Temple and Schur bounds for Fe₃ as a sulfide-bridged triangle

All 3 sites are Fe²⁺ (s = 2). H = Σ J Sᵢ·Sⱼ over 3 bonds (model values, cm⁻¹):
J = 120 on 1–3
J = 100 on 2–3
J = 70 on 1–2
Bound E(S), the lowest energy of total spin S, and find the ground state's spin.

Bounds are rounded outwards (lower ones down, upper ones up), and the terms of Schur's sum are rounded up. Errors and differences come from the printed numbers.

With S(…) summing spins, H is H₀ = 70 S₁·S₂ + 100 S(1,2)·S₃ plus V = 20 S₁·S₃. If S(1,2) has spin a, H₀ has Kambe's levels ε = −15 a(a+1) + 50 S(S+1) − 720. Also 20 S₁·S₃ ≥ −20×2×(2 + 1) = −120.

By Weyl, a sector's nth level is at least its nth ε − 120; ρ is this bound for n = 2. Its first Kambe state has ⟨H⟩ = η ≥ E, where each bond of V adds J × projection factors × the dot product of the groups it joins. V's squared elements w to other states follow from 6j symbols, and only nonzero ones are listed. Temple gives E ≥ η − Σw/(ρ − η) if η < ρ. The Schur complement gives E ≥ L if L < ρ and Σ w/(ε − 120 − L) ≤ η − L.

S = 1, 3 multiplets: a = 3 at ε = −800, 2 at −710, 1 at −650.
  η = −800 + 20×(1/2)×(−8) = −880, and ρ = −830.
  To a = 2 at −710: w = 20²×8/5 = 640
  Temple: E ≥ −880 − 640/50 ≥ −892.80.
  Schur: L = −890.57 works, as 640/60.57 ≤ 10.567 ≤ 10.57.

S = 0, 1 multiplet: a = 2 at ε = −810.
  η = −810 + 20×(1/2)×(−6) = −870, which is E.

Diagonalization certifies −885.368 ≤ E(1) ≤ −885.367. Errors from that upper end, relative to η − E ≈ −880 + 885.367 = 5.367, with Schur and Ritz keeping the lowest Kambe states exactly:
  Weyl: ≥ −920 (645%)
  Temple: ≥ −892.80 (138%)
  1 state: ≥ −890.57 (96.9%), ≤ −880 (100%)
  2 states: ≥ −885.59 (4.2%), ≤ −885.11 (4.8%)
Second-order perturbation theory, −880 − 640/90 ≈ −887.11, is too low by 32% of η − E.

For other spins Weyl gives E(2) ≥ −840 from a = 4, E(3) ≥ −540 from a = 4, E(4) ≥ −140 from a = 4, and no less for the rest. So S = 1 is lowest, by between −870 + 885.367 = 15.367 and −870 + 885.368 = 15.368 cm⁻¹.